12 repelling beads joined by 11 springs into a tree

Classical beads a to l move in three dimensions. Each of the springs ab, bc, bj, bk, bl, cd, cf, ch, de, fg, hi has the energy r²/2, and each of the 66 pairs of beads adds 1/r, r being their distance. Springs can cross. Enclose the lowest energy E₀.

Bounds are rounded outwards (lower ones down, upper ones up), the best c down, and energies in other dimensions up. Unless stated otherwise, gaps come from the printed bounds, and shares of the gap are rounded so that they add up.

For any w > 0, 1/r ≥ m(w) − wr²/2 with m = (3/2)w^(1/3), and equality at w = 1/r³. Giving each pair a weight w leaves Σ m(w) plus a quadratic form in the positions, with the matrix Ω = L − L(w), where L is the springs' graph Laplacian and L(w) that of the weights. So Ω ⪰ 0 proves E₀ ≥ Σ m(w).

Equal weights. The degrees are 1, 5, 4, 2, 1, 2, 1, 2, 1, 1, 1, 1, and det(λ − L) = λ(λ − 1)³(λ² − 3λ + 1)²(λ⁴ − 13λ³ + 52λ² − 64λ + 12). Its lowest nonzero root, 0.22705, must cover the eigenvalue 12w of L(w), so w = 0.01892 (rounded down) and E₀ ≥ 26.38.

Paths. There are 11, 19, 21, 15 pairs at graph distances D = 1, 2, 3, 4. Try w = c/D³. By Cauchy–Schwarz a pair's r² is at most D times the sum of r² along a shortest path, so it loads each spring there by c/D², shared equally among such paths. The loads, divided by c, are
bc: 1 + 7/4 + 15/9 + 12/16 = 5.1667
cd cf ch: 1 + 4/4 + 9/9 + 6/16 = 3.375
ab bj bk bl: 1 + 4/4 + 3/9 + 3/16 = 2.5208
de fg hi: 1 + 1/4 + 3/9 + 6/16 = 1.9583
Loads up to 1 keep Ω ⪰ 0, so c ≈ 0.1935. The unrounded c gives m ≈ 0.8677, 0.4338, 0.2892, 0.2169 and E₀ ≥ 27.11. Testing Ω directly allows c = 0.3185, for 32.01.

Free weights. E is convex in the Gram matrix of the beads, so its minimum in 11 dimensions is easy to find, and its unrounded distances give the best w, here rounded down.
pairs | D | r | w | m | r in 3D
ab bj bk bl | 1 | 1.370 | 0.389 | 1.0950 | 1.37
bc | 1 | 2.121 | 0.104 | 0.7054 | 2.14
cd cf ch | 1 | 1.581 | 0.253 | 0.9487 | 1.58
de fg hi | 1 | 1.221 | 0.548 | 1.2275 | 1.22
ac cj ck cl | 2 | 2.996 | 0.0371 | 0.5003 | 3.02–3.03
aj ak al jk jl kl | 2 | 2.000 | 0.124 | 0.7480 | 1.73–2.45
bd bf bh | 2 | 3.190 | 0.0308 | 0.4702 | 3.22
ce cg ci | 2 | 2.802 | 0.0454 | 0.5351 | 2.80
df dh fh | 2 | 2.412 | 0.0713 | 0.6220 | 2.39
ad af ah dj dk dl fj fk fl hj hk hl | 3 | 3.946 | 0.0162 | 0.3795 | 3.54–4.39
be bg bi | 3 | 4.255 | 0.0129 | 0.3518 | 4.29
dg di ef eh fi gh | 3 | 3.425 | 0.0248 | 0.4374 | 3.40
ae ag ai ej ek el gj gk gl ij ik il | 4 | 4.924 | 0.00837 | 0.3046 | 4.34–5.53
eg ei gi | 4 | 4.247 | 0.013 | 0.3527 | 4.21
Ω has the diagonal 0.128, 3.209, 2.852, 0.911, 0.285, 0.911, 0.285, 0.911, 0.285, 0.128, 0.128, 0.128, and exact elimination finds only the positive pivots 0.128, 0.297, 1.10, 0.651, 0.007, 0.439, 0.002, 0.03, 0.0007, 0.003, 0.002. So E₀ ≥ 35.93. Weights of 14 digits (0.01 s) give 35.96, and with the best of 150 descents in 3D,
35.96 ≤ E₀ ≤ 36.15.

Relative to the upper bound, the gap is 27% with equal weights, 25% with paths, 11% with the best c and 0.53% with free weights. The relaxed optimum spans 6 dimensions (numerically), with Σx² = 37.8, 11.9, 11.9, 2.00, 2.00, 2.00 along its principal axes. The trial has Σx² = 39.0, 14.7, 14.7. Of the gap, from unrounded values, 0.1% is the quadratic form Ω, and the tangents lose 99.9%, led by the rows of aj (69.5%), ae (15.2%) and ad (14.7%). The best energies found in 1D (52.06) and in 2D (37.00) obey the same bound.